Choosing N-representability conditions beyond P, Q and G: 7 electrons in 6 orbitals of the methyleneamidogen radical with the three bonds at C in one plane

The methyleneamidogen radical (CH₂N, SMILES C=[N]), with the three bonds at C in one plane. Its heavy atoms lie in the xy plane. Bond lengths in Å: C–N 1.21; C–H4 1.10. We keep 7 electrons in 6 atom-centred combinations of ROHF/cc-pVDZ orbitals of the doublet, and freeze the other 8. They are 1 = sp(C→H4), 2 = s(H4), 3 = sp(N), 4 = p(C), 5 = p(N), 6 = pz(N).

H = Σ h_pq E_pq + ½ Σ (pq|rs)(E_pq E_rs − δ_qr E_ps), where E_pq = a_p†a_q + b_p†b_q, and a and b annihilate up and down electrons. Our bounds are for this finite model, defined by these rounded integrals, with h_pq = h_qp, (pq|rs) = (qp|rs) = (rs|pq) and all others zero. Repulsion integrals under 2 were replaced by their mean field. All energies are in millihartree.
h11 = −2863, h22 = −2175, h33 = −3416, h44 = −2681, h55 = −3273, h66 = −3204, h12 = −391, h13 = 31, h16 = −133, h23 = −7, h26 = 4, h36 = −13, h45 = −114
(11|11) = 823, (11|22) = 503, (11|33) = 297, (11|44) = 614, (11|55) = 348, (11|66) = 353, (22|22) = 797, (22|33) = 214, (22|44) = 374, (22|55) = 241, (22|66) = 246, (33|33) = 768, (33|44) = 311, (33|55) = 656, (33|66) = 629, (44|44) = 614, (44|55) = 370, (44|66) = 360, (55|55) = 736, (55|66) = 633, (66|66) = 675
(12|12) = 16, (13|13) = 2, (14|14) = 65, (15|15) = 2, (16|16) = 4, (24|24) = 4, (34|34) = 3, (35|35) = 95, (36|36) = 90, (45|45) = 7, (46|46) = 2, (56|56) = 35
(11|12) = 5, (11|16) = −18, (11|23) = −7, (11|36) = 5, (11|45) = −17, (22|12) = 28, (22|16) = −9, (22|23) = −12, (22|26) = 3, (22|36) = 10, (22|45) = −7, (33|12) = −7, (33|13) = 2, (33|16) = −6, (33|23) = 5, (33|26) = 10, (33|36) = −4, (33|45) = −22, (44|12) = −12, (44|13) = 2, (44|16) = −5, (44|23) = −5, (44|45) = −9, (55|12) = −9, (55|23) = 2, (55|26) = 8, (55|36) = −3, (55|45) = −13, (66|12) = −9, (66|23) = 2, (66|26) = 8, (66|36) = −3, (66|45) = −11
(12|36) = 2, (13|36) = −6, (14|15) = −7, (14|24) = 2, (14|34) = −5, (14|35) = 6, (14|56) = 4, (15|35) = −4, (16|36) = −3, (16|45) = 3, (23|36) = 3, (26|36) = 2, (34|35) = −12

How cheaply can we bound the energy E of the lowest doublet to within 1? The variational 2-RDM (two-electron reduced density matrix) lower bound, or bootstrap, is a semidefinite program. Its unknowns are the one- and two-body moments (expectation values), and it minimizes ⟨H⟩ under conditions that the true state meets. The moments that it finds, the minimizer, need not be those of any state. They can be taken real, and averaged over spin rotations and the changes of orbitals' signs that leave H unchanged. For an open shell, averaging over rotations makes the program smaller but the bound weaker. We start with the sum rules ⟨N⟩ = 7, ⟨E_pq N⟩ = 7⟨E_pq⟩ and ⟨S²⟩ = ¾, and with ⟨O†O⟩ ≥ 0 for every O that removes two electrons (the P condition), adds two (Q) or moves one (G). At each step we try further conditions, going on to larger ones, up to a limit, if none gains much. We shortlist them by their results, and from that list keep the cheapest that meets the target, or else the cheapest that gains at least three quarters as much as the best.

For orbital 1, say, α1 = a1†a1, β1 = b1†b1, α1′ = 1 − α1, n1 = E11, m1 = 2 − n1, q1 = n1 − 1, S1 is its spin, and s1 projects on single occupation. A configuration lists the number of electrons in each orbital. The upper bound comes from a trial state, here the lowest doublet eigenvector, at −13237.96. Its main configurations, with their weights rounded down, are 112111 37.3%, 202111 16.7%, 112021 9.9%, 022111 9.6%, 112201 7.2%, 202021 5.1%. Numbers are computed in floating point unless they are called proved. Proved bounds are rounded outwards. Unproved energies and gains can be off by 1 in their last digit, as we round them so that they add up. Working uses the printed numbers, an expectation value given without working uses the unrounded moments, and a 0 may be a small number rounded.

Step 1. P, Q and G give −13249.34, which leaves a gap of 11.38. We show a few of the moments, rounded, in units of 10⁻⁴. We mostly pick ones that differ a lot from the trial state's, or that a test below depends on.
moment | meaning | trial state | minimizer
q4q6 | excess electrons in p(C) times excess electrons in pz(N) | 157 | 349
S1·S6 | spin correlation of sp(C→H4) and pz(N) | −491 | −646
S4·S5 | spin correlation of p(C) and p(N) | −4993 | −5014
S4·S6 | spin correlation of p(C) and pz(N) | −580 | −753
S5·S6 | spin correlation of p(N) and pz(N) | 519 | 768
E61 | an electron from sp(C→H4) to pz(N) | 2540 | 2766
E41² | a pair from sp(C→H4) to p(C) | −85 | −260
Against the trial state, the minimizer changes the terms of H that move no electrons by −12.3. Among the others, it saves most on moving an electron from sp(C→H4) to pz(N) (−7.4).

Erdahl's T1 condition is ⟨O†O + OO†⟩ ≥ 0 for any sum O of products of three annihilators. The three-body terms cancel. T2 is like T1, but for products of a creator followed by two annihilators. The negative eigenvalues of the whole T1 matrix, over spin orbitals, add up to −1723 in those units, with most weight on products of the orbitals 456 (12%), 125 (12%), 124 (10%) and 126 (9%). Those of T2 add up to −7936, led by 6†45 (4%), 4†12 (4%), 5†45 (3%) and 5†12 (3%).

To find the numbered tests, we scan thousands of simple inequalities at the minimizer, and pick a few that it breaks, favouring short ones with a large estimated gain. For contrast, we sometimes add one that it meets.

(1) This tests the spins and occupations of p(C), p(N) and pz(N) with the T2 operators u = E65a4 and v = E64a5, writing (u,v) for ⟨u†v + vu†⟩.
(u,u) = ⟨½ + ½ q4q5 − ½ q4q6 − ½ q5q6 − 2 S5·S6⟩ = 5000 + ½(−3227) − ½(349) − ½(−307) − 2(768) = 1829.5
(v,v) = ⟨½ + ½ q4q5 − ½ q4q6 − ½ q5q6 − 2 S4·S6⟩ = 5000 + ½(−3227) − ½(349) − ½(−307) − 2(−753) = 4871.5
(u,v) = ⟨−¼ − ¼ q4q5 + ¼ q4q6 + ¼ q5q6 − S4·S5 + S4·S6 + S5·S6⟩ = −2500 − ¼(−3227) + ¼(349) + ¼(−307) − (−5014) + (−753) + 768 ≈ 3346
For O = 3u − 2v, (O,O) = 9(1829.5) + 4(4871.5) − 12(3346) = −4200.5, which is impossible. The trial state gives 648.

(2) W = 5 S4·S5 − 3 S5·S6 vanishes unless p(N) has an unpaired electron. If only orbital 4 has one too, W ≥ −15/4, and if only 6 has, W ≥ −¾. If both have, W is ½ in the quartet and −4 or 3 in the doublets. So W ≥ −4 s5.
⟨4 s5 + 5 S4·S5 − 3 S5·S6⟩ = 4(6739) + 5(−5014) − 3(768) = −418, which is impossible. The trial state gives 508. Mixing in 418/926 ≈ 45% of the trial state would repair it, so alone it can close at most that much of the gap.

Braces limit O to some orbitals. Three sets in braces give the orbitals for each of O's three factors. Doublet or quartet limits O to that spin. We can ask that a few orbitals have a positive reduced density matrix, with only the electron numbers and spins that the other orbitals can complete. Its higher moments are new unknowns, shared with any other condition on those orbitals.
A condition's cost is its number of Lagrange multipliers: one for an equation or inequality, and r(r + 1)/2 for each spin block with r rows, which makes 2034 for P, Q and G. Its least eigenvalue is that of its matrix at the current minimizer, in the moments' units, with a row for each distinct product of operators. Its gain is the rise in the bound when we add it and solve again. A density matrix has a row for each allowed state. Higher moments are chosen to make the least eigenvalue as large as possible, even where kept conditions share them.
To search for good orbitals for a type of condition, we estimate the gains of many choices, solve with up to three of the most promising, and list the best. Other candidates may just take the orbitals of a numbered test. In all we solve with 13 conditions, and list 7.
condition | cost | least eigenvalue | gain
(1) alone | 1 | – | 1.54
(2) alone | 1 | – | 0.26
T2 on {6}†{4}{5} | 4 | −111 | 1.56
quartet T1 on {1,2,3,6} | 10 | −21 | 0.42
T1 on {4,5,6} | 37 | −91 | 1.08
quartet T2 on {2,4,5,6}†{1,5}{4,5} | 78 | −17 | 0.13
density matrix of {4,5,6} | 104 | −12 | 2.01
We keep (1) alone, and the gap falls to 9.84.

Step 2.
moment | meaning | trial state | minimizer
S4·S6 | spin correlation of p(C) and pz(N) | −580 | −856
S5·S6 | spin correlation of p(N) and pz(N) | 519 | 732
E61 | an electron from sp(C→H4) to pz(N) | 2540 | 2782
E41² | a pair from sp(C→H4) to p(C) | −85 | −244
E52E65 | electrons from s(H4) to p(N) and from p(N) to pz(N) | 438 | 643

The negative eigenvalues of T1 add up to −1450, led by 124 (14%), 125 (12%), 126 (9%) and 245 (6%). Those of T2 add up to −6804, led by 4†12 (4%), 6†12 (4%), 5†12 (4%) and 6†45 (3%).

(3) This tests the amplitude for moving an electron from s(H4) to pz(N) with the T2 operators u = a6†a4a5, v = a2†a4a5 and w = b6†a4b5.
(u,u) = ⟨α4α5α6′ + α4′α5′α6⟩ = ⟨¼ + ¼ q4q5 − ¼ q4q6 − ¼ q5q6 + ⅓ S4·S5 − ⅓ S4·S6 − ⅓ S5·S6⟩ = 83
(v,v) = ⟨α2′α4α5 + α2α4′α5′⟩ = ⟨¼ − ¼ q2q4 − ¼ q2q5 + ¼ q4q5 − ⅓ S2·S4 − ⅓ S2·S5 + ⅓ S4·S5⟩ = 37
(w,w) = ⟨α4β5β6′ + α4′β5′β6⟩ = ⟨¼ + ¼ q4q5 − ¼ q4q6 − ¼ q5q6 − ⅓ S4·S5 + ⅓ S4·S6 − ⅓ S5·S6⟩ = 2790
(u,v) = ⟨a6†a2 − a6†a2α4 − a6†a2α5⟩ = ⟨⅙ E62 − ⅙ E62q4 − ⅙ E62q5 + ⅙ E42E64 + ⅙ E52E65⟩ = 22
(u,w) = ⟨a5†b6†b5a6⟩ = ⟨−⅔ S5·S6⟩ = −488
(v,w) = ⟨a5†b6†b5a2⟩ = ⟨⅙ E62 + ⅙ E62q5 + ⅓ E52E65⟩ = 75
For O = 6u − 4v + w, (O,O) = 36(83) + 16(37) + 2790 − 48(22) + 12(−488) − 8(75) = −1142, which is impossible. The trial state gives 1155. So alone it can close at most 1142/2297 ≈ 50% of the gap.

T2′ extends T2 by letting each of its two squares add its own single annihilators, on any of the same orbitals, to O.
We solve with 27 conditions, and list 12. From a long list like this one we also drop some at random, but never the best of all.
condition | cost | least eigenvalue | gain
(3) alone | 1 | – | 0.10
(3) with any coefficients | 6 | −23 | 0.12
quartet T2 on {1,2,4,5}†{1,6}{2,6} | 78 | −29 | 0.50
T1 on {4}{1,2}{1,2,3,6} | 93 | −38 | 1.07
T2 on {4,5}†{2}{1,3,6} | 99 | −43 | 0.46
density matrix of {4,5,6} | 104 | −3.5 | 0.47
density matrix of {1,2,6} | 104 | −3.1 | 1.44
T2′ on {1,2,6}†{4}{4,5} | 196 | −72 | 0.54
T1 on {1,2,3,6} | 220 | −25 | 1.11
T2 on {4,5}†{1,2}{1,3,6} | 308 | −53 | 1.90
density matrices of {1,2,6}, {2,4,6} and {4,5,6} | 312 | −3.5 | 2.26
quartet T2 on {1,2,3,4,5,6}†{1,5,6}{2,5,6} | 666 | −40 | 1.34
We keep T2 on {4,5}†{1,2}{1,3,6}, and the gap falls to 7.94.

Step 3.
moment | meaning | trial state | minimizer
S1·S6 | spin correlation of sp(C→H4) and pz(N) | −491 | −599
S2·S6 | spin correlation of s(H4) and pz(N) | 439 | 532
S5·S6 | spin correlation of p(N) and pz(N) | 519 | 607
E61 | an electron from sp(C→H4) to pz(N) | 2540 | 2752
E52E65 | electrons from s(H4) to p(N) and from p(N) to pz(N) | 438 | 598

The negative eigenvalues of T1 add up to −1189, led by 124 (13%), 125 (13%), 126 (9%) and 245 (7%). Those of T2 add up to −5857, led by 6†12 (4%), 4†12 (3%), 5†12 (3%) and 1†14 (2%).

(4) This tests the amplitude for moving an electron from s(H4) to pz(N) with the T2 operators u = E65a4, v = E25a4, w = E24a5 and x = E64a5.
(u,u) = ⟨½ + ½ q4q5 − ½ q4q6 − ½ q5q6 − 2 S5·S6⟩ = 2184
(v,v) = ⟨½ − ½ q2q4 − ½ q2q5 + ½ q4q5 − 2 S2·S5⟩ = 2932
(w,w) = ⟨½ − ½ q2q4 − ½ q2q5 + ½ q4q5 − 2 S2·S4⟩ = 3848
(x,x) = ⟨½ + ½ q4q5 − ½ q4q6 − ½ q5q6 − 2 S4·S6⟩ = 4703
(u,v) = ⟨½ E62 − ½ E62q4 + E52E65⟩ = 240
(u,w) = ⟨−½ E62 − ½ E42E64 − ½ E52E65⟩ = −77
(u,x) = ⟨−¼ − ¼ q4q5 + ¼ q4q6 + ¼ q5q6 − S4·S5 + S4·S6 + S5·S6⟩ = 3206
(v,w) = ⟨−¼ + ¼ q2q4 + ¼ q2q5 − ¼ q4q5 + S2·S4 + S2·S5 − S4·S5⟩ = 3266
(v,x) = ⟨−½ E62 − ½ E42E64 − ½ E52E65⟩ = −77
(w,x) = ⟨½ E62 − ½ E62q5 + E42E64⟩ = −65
For O = 8u − 6v + 5w − 5x, (O,O) = 64(2184) + 36(2932) + 25(3848) + 25(4703) − 96(240) + 80(−77) − 80(3206) − 60(3266) + 60(−77) − 50(−65) = −23907, which is impossible. The trial state gives 7865.

A triangle inequality says that the probabilities of an occupation pattern on three spin orbitals and of its opposite have a nonnegative sum.
We solve with 17 conditions, and list 10.
condition | cost | least eigenvalue | gain
(4) with any coefficients | 10 | −162 | 0.41
T2 on {2,6}†{4}{5} | 13 | −55 | 0.41
density matrix of {1,2,6} | 104 | −3.8 | 1.10
quartet T2 on {1,2,6}†{2,6}{1,3,6} | 120 | −20 | 0.37
quartet T1 | 210 | −33 | 1.23
density matrices of all pairs | 225 | −2.1 | 0.04
density matrices of {1,2,6}, {2,4,6} and {4,5,6} | 312 | −3.8 | 1.64
all triangle inequalities | 440 | 10 | 0.00
T1 on {2,4,5}{1,2,4,6}{1,2,4,6} | 650 | −52 | 2.11
T2 on {2,6}†{1,4}{2,3,5,6} | 664 | −60 | 0.78
We keep the density matrices of {1,2,6}, {2,4,6} and {4,5,6}, and the gap falls to 6.30.

Step 4.
moment | meaning | trial state | minimizer
S1·S4 | spin correlation of sp(C→H4) and p(C) | 174 | 259
S1·S5 | spin correlation of sp(C→H4) and p(N) | −182 | −275
E61 | an electron from sp(C→H4) to pz(N) | 2540 | 2677
E52E65 | electrons from s(H4) to p(N) and from p(N) to pz(N) | 438 | 539
E61E45 | electrons from sp(C→H4) to pz(N) and from p(N) to p(C) | 2897 | 3191
Against the trial state, the minimizer changes the terms of H that move no electrons by −3.6. Among the others, it saves most on moving an electron from sp(C→H4) to pz(N) (−4.5), then a pair from sp(N) to p(N) (−1.4).

The negative eigenvalues of T1 add up to −923, led by 124 (12%), 125 (12%), 126 (10%) and 245 (9%). Those of T2 add up to −4438, led by 6†12 (3%), 4†12 (3%), 5†12 (3%) and 6†45 (3%).

(5) While sp(N) holds one electron, the other orbitals have spin 0 or 1, to make ½ in all. Then S3·S = ½(S² + S3² − (S − S3)²) is ¾ or −¼. So S3·S ≤ ¾ s3.
⟨S3·S⟩ = ⟨¾ s3 + S1·S3 + S2·S3 + S3·S4 + S3·S5 + S3·S6⟩ = ¾(51) + (−7) + (−10) + (−3) + 8 + 4 ≈ 30
⟨¾ s3 − S3·S⟩ = ¾(51) − 30 = 8.25, so it holds. The trial state gives 25.2.

(6) This tests the amplitude for moving two electrons from s(H4) and p(C) to sp(C→H4) and p(N) with the T2 operators u = E14a4, v = E65a4, w = E25a4 and x = E64a5.
(u,u) = ⟨½ − ½ s4 − ½ q1q4⟩ = 1863
(v,v) = ⟨½ + ½ q4q5 − ½ q4q6 − ½ q5q6 − 2 S5·S6⟩ = 2264
(w,w) = ⟨½ − ½ q2q4 − ½ q2q5 + ½ q4q5 − 2 S2·S5⟩ = 2852
(x,x) = ⟨½ + ½ q4q5 − ½ q4q6 − ½ q5q6 − 2 S4·S6⟩ = 4642
(u,v) = ⟨½ E41E65⟩ = −657
(u,w) = ⟨½ E52E14⟩ = −2117
(u,x) = ⟨−½ E41E65 − ½ E61E45⟩ = −938
(v,w) = ⟨½ E62 − ½ E62q4 + E52E65⟩ = 197
(v,x) = ⟨−¼ − ¼ q4q5 + ¼ q4q6 + ¼ q5q6 − S4·S5 + S4·S6 + S5·S6⟩ = 3189
(w,x) = ⟨−½ E62 − ½ E42E64 − ½ E52E65⟩ = −79
For O = 11u − 10v + 9w + 9x, (O,O) = 121(1863) + 100(2264) + 81(2852) + 81(4642) − 220(−657) + 198(−2117) + 198(−938) − 180(197) − 180(3189) + 162(−79) = −23791, which is impossible. The trial state gives 21690.

We solve with 23 conditions, and list 11.
condition | cost | least eigenvalue | gain
(5) for every choice of orbitals | 6 | – | 0.00
(6) with any coefficients | 10 | −64 | 0.16
T2 on {1,2,6}†{4}{4,5} | 51 | −54 | 0.27
density matrix of {1,2,3} | 104 | −2.4 | 0.46
quartet T1 | 210 | −23 | 0.74
T1 on {1,2,3,6} | 220 | −13 | 0.43
density matrices of all pairs | 225 | −2.7 | 0.07
T2′ on {4,5}†{4,5}{1,2,6} | 673 | −88 | 0.43
T1 on {1,2,4,5,6} | 875 | −54 | 1.56
T2 on {4,5}†{1,2,4,5,6}{1,2,4,5,6} | 1485 | −69 | 1.04
T1 on {1,2,6}{1,3,5}{2,3,4,5,6} | 1602 | −56 | 2.55
We keep T1 on {1,2,6}{1,3,5}{2,3,4,5,6}, and the gap falls to 3.75.

Step 5.
moment | meaning | trial state | minimizer
q4q5 | excess electrons in p(C) times excess electrons in p(N) | −3207 | −3239
S1·S6 | spin correlation of sp(C→H4) and pz(N) | −491 | −584
S2·S6 | spin correlation of s(H4) and pz(N) | 439 | 502
E61 | an electron from sp(C→H4) to pz(N) | 2540 | 2659
E53² | a pair from sp(N) to p(N) | −282 | −387

The negative eigenvalues of T1 add up to −179, led by 445 (21%), 455 (20%), 114 (5%) and 122 (4%). Those of T2 add up to −1222, led by 4†45 (3%), 3†35 (3%), 6†12 (3%) and 5†45 (3%).

(7) This tests the amplitude for moving a pair from sp(N) to p(N) with the T2′ operators u = q4a3, v = q5a3 and w = E35a5.
(u,u) = ⟨1 − s4⟩ = 10000 − 6734 = 3266
(v,v) = ⟨1 − s5⟩ = 10000 − 6733 = 3267
(w,w) = ⟨½ − ½ q5 − ½ s5 + ½ m3q5⟩ = 5000 − ½(553) − ½(6733) + ½(61) = 1387.5
(u,v) = ⟨q4q5⟩ = −3239
(u,w) = 0
(v,w) = ⟨−E53²⟩ = 387
For O = 4u + 4v − w, (O,O) = 16(3266) + 16(3267) + 1387.5 + 32(−3239) − 8(0) − 8(387) = −828.5, which is impossible. The trial state gives 246.

We solve with 16 conditions, and list 12.
condition | cost | least eigenvalue | gain
quartet T1 | 210 | −0.02 | 0.00
quartet T2 on {1,2,3,6} | 300 | −4.7 | 0.03
T2′ on {3,4,5}†{3,5}{4,5} | 423 | −6.5 | 0.16
all triangle inequalities | 440 | 4.0 | 0.00
T2′ on {3,4,5}†{3,5}{3,4,5} | 510 | −11 | 0.16
T2′ on {3,4,5} | 606 | −15 | 0.16
density matrix of {1,3,5,6} | 846 | −0.37 | 0.93
T1 on {1,2,4,5,6} | 875 | −8.3 | 0.18
T1 on {1,2,3,5}{1,2,3,5}{2,3,4,5,6} | 1514 | −19 | 0.24
all of T1 | 2695 | −23 | 1.20
T2 on {3,4,5}†{1,2,3,5,6}{1,2,3,5,6} | 3315 | −12 | 0.24
quartet T2 | 4095 | −12 | 0.34
The last addition has cut the gain of quartet T1 from 0.74 to 0.00. We keep the density matrix of {1,3,5,6}, and the gap falls to 2.82.

Step 6.
moment | meaning | trial state | minimizer
S1·S4 | spin correlation of sp(C→H4) and p(C) | 174 | 203
S1·S6 | spin correlation of sp(C→H4) and pz(N) | −491 | −549
S2·S6 | spin correlation of s(H4) and pz(N) | 439 | 479
E61 | an electron from sp(C→H4) to pz(N) | 2540 | 2633
E41² | a pair from sp(C→H4) to p(C) | −85 | −168

The negative eigenvalues of T1 add up to −171, led by 445 (21%), 455 (11%), 114 (4%) and 124 (4%). Those of T2 add up to −892, led by 5†12 (5%), 4†12 (4%), 4†45 (4%) and 6†12 (3%).

We solve with 10 conditions, and list 7.
condition | cost | least eigenvalue | gain
density matrix of {1,2,4,6} | 846 | −0.30 | 0.71
density matrices of {1,2,4,6} and {1,3,4,5} | 1692 | −0.51 | 0.98
all of T1 | 2695 | −24 | 0.84
T2′ on {1,2,4,6}†{1,4,5,6}{1,4,5,6} | 3075 | −13 | 0.19
quartet T2 | 4095 | −12 | 0.22
T2 on {1,2,3,6}†{2,3,4}{1,2,3,4,5} | 4236 | −9.9 | 0.06
all of T2 | 27531 | −29 | 1.32
We keep all of T2, and the gap falls to 1.50.

We stop here, as the conditions have grown too costly.

These six additions cost 30600, and fall short of the target. Leaving out each addition in turn would lose 0.00, 0.00, 0.10, 0.00, 0.16 and 1.32. For comparison, P, Q and G would leave 2.84 with all of T1 at a cost of 2695, or 0.43 with all of T2′ at a cost of 30201.

For the member of the multiplet with Sz = S, which S₊ annihilates, instead of the average over rotations, P, Q and G alone would cost 5772 and leave an energy gap of 4.36.

For the conditions that we kept, the Lagrange multipliers write H as a constant plus terms with nonnegative expectation values (a sum-of-squares certificate, too long to print). Rounding them and the trial state, checking in exact arithmetic and rounding the result outwards proves −13239.46 ≤ E ≤ −13237.95.
Evaluating the certificate in the trial state shows where the remaining gap is, rounded so as to add up: 0.04 in P, 0.04 in Q, 0.36 in G, 0.10 in the density matrices of {1,2,6}, {2,4,6} and {4,5,6}, 0.06 in T1 on {1,2,6}{1,3,5}{2,3,4,5,6}, 0.10 in the density matrix of {1,3,5,6} and 0.80 in all of T2. The other conditions have under 0.01 each.